Bounds on the strength of the ¹Ag → ¹B₂u line of 1,4-difluorobenzene

1,4-Difluorobenzene, C₆H₄F₂, has the SMILES Fc1ccc(F)cc1, whose order numbers its heavy atoms. It is held planar, with these (y, z) in Å and their images under y → −y and z → −z: F1 (0, −2.72), C2 (0, −1.37), C3 (1.22, −0.70). Hydrogens lie on the outer bisectors, with C–H = 1.09 Å. Ĥ is the Coulomb Hamiltonian of 10 π electrons (48 more are frozen) in 8 orbitals: π₁² π₂² π₃² π₄² π₅² of Hartree–Fock (RHF) in cc-pVDZ, and the 3 virtual π combinations closest to the STO-3G space. Its rounded integrals define a finite-basis problem, not the continuum one. Energies are in mEh, with totals counted from E(RHF) = −428.431 Eh. The Fock levels are π₁ −696 (41% each on F1 and F6), π₂ −691 (44% each on F1 and F6), π₃ −514, π₄ −366, π₅ −342 (27% each on C2 and C5), π₆ 206, π₇ 218 (32% each on C2 and C5) and π₈ 438 (17% each on C2 and C5). Percentages are uncertified weights of orbitals on atoms and, below, of vectors in excitations i → a of the RHF determinant (only the largest are listed). The active orbitals are then relaxed to minimize the mean energy of the two states below (CASSCF), and keep their names.

ψ₀ is the lowest of 320 ¹Ag states and ψ₁ the lowest of 280 ¹B₂u states (in D₂h), ω above it. Bound T = |⟨ψ₁|Σy|ψ₀⟩|, with the sum over electrons, in bohr, and this component's oscillator strength f = ⅔ωT² (ω in Eh), given sharp floors under the next level of each symmetry. The trial pairs φ₀, φ₁ start from the determinant with RHF's occupations and its best combination of single excitations (rank 0/1), and are improved by configuration interaction up to the given excitation ranks. Bounds are rounded outwards. Widths are taken from the printed bounds; other table entries, intermediate steps and diagnostics use unrounded values.

As an exception, the bounds on f come from the printed ones on T and ω. The sines s₀ and s₁ and the margin e are rounded up, and the percentage after “at least” down.

ψ₁ is 49% π₅ → π₆, 30% π₄ → π₇ and 4.8% π₃ π₅ → π₆ π₇. The second levels, rounded down and proved by untimed Cholesky factorizations, are β = 241 for ¹Ag (28% π₃ → π₇) and 291 for ¹B₂u (52% π₄ → π₇). Filling the highest eigenvalues of y in these orbitals, 2.38, 2.36, 0, 0 and 0, with 10 electrons gives ‖Σy‖ ≤ 9.5.

A trial state with mean energy E and spread σ is within an angle tan θ ≤ σ/(β − E) of its target; call the resulting sines s₀ and s₁. Let t = |⟨φ₁|Σy|φ₀⟩|, and let Δ_j = √(‖Σy φ_j‖² − t²) be the size of whatever else the operator makes of φ_j. Splitting each ψ along and across its φ, Cauchy–Schwarz puts T within e = s₁Δ₀ + s₀Δ₁ + s₀s₁‖Σy‖ of t cos θ₀ cos θ₁.

At rank 4/5, tan θ₀ ≤ 10.48/(241 + 72.042) and tan θ₁ ≤ 1.708/(291 − 110.685), so s₀ = 0.0335 and s₁ = 0.00948. There t = 0.2874, Δ₀ = 2.19 (53% π₄ → π₇ and 33% π₅ → π₆) and Δ₁ = 1.88 (27% π₅² → π₆² and 22% π₅ → π₈). So e = 0.00948×2.19 + 0.0335×1.88 + 0.0335×0.00948×9.5 ≈ 0.0868, and T lies between 0.9994×0.2874 − e and 0.2874 + e, in [0.20, 0.38]. Temple's corrections σ²/(β − E) are 0.351 and 0.0162, which put ω in [182.71, 183.08] about E₁ − E₀ = 182.727.
trial pair | dimensions | ms | t | Δ₀ | Δ₁ | s₀ | s₁ | T | ω | f
rank 0/1 | 1/3 | 0.4 | 0.5506 | 2.82 | 2.82 | 0.685 | 0.983 | [0, 12] | [−1198, 449] | ≤ 44
rank 2/3 | 42/112 | 1 | 0.3052 | 2.29 | 1.94 | 0.250 | 0.426 | [0, 2.8] | [143, 204] | [0, 1.1]
rank 3/4 | 124/215 | 5 | 0.2957 | 2.26 | 1.88 | 0.227 | 0.121 | [0, 1.3] | [176, 196] | [0, 0.23]
rank 4/5 | 246/270 | 10 | 0.2874 | 2.19 | 1.88 | 0.0335 | 0.00948 | [0.20, 0.38] | [182.71, 183.08] | [0.004, 0.018]
rank 5/6 | 302/280 | 12 | 0.2874 | 2.19 | 1.88 | 0.0329 | <10⁻⁷ | [0.22, 0.35] | [182.72, 183.07] | [0.0058, 0.0150]

At rank 4/5, 73% of e comes from the lower state's angle alone; the upper state is 180 below its β, and the lower one 313. At rank 5/6, where one trial state is all but exact, T's interval, of first order in the errors, is 46% of its middle wide, while ω's, of second order, is 0.19%. This space has no diffuse or outer correlating orbitals, so the real line can lie far from the model's. The starting pair gives f = 0.0481, at least 220% too high.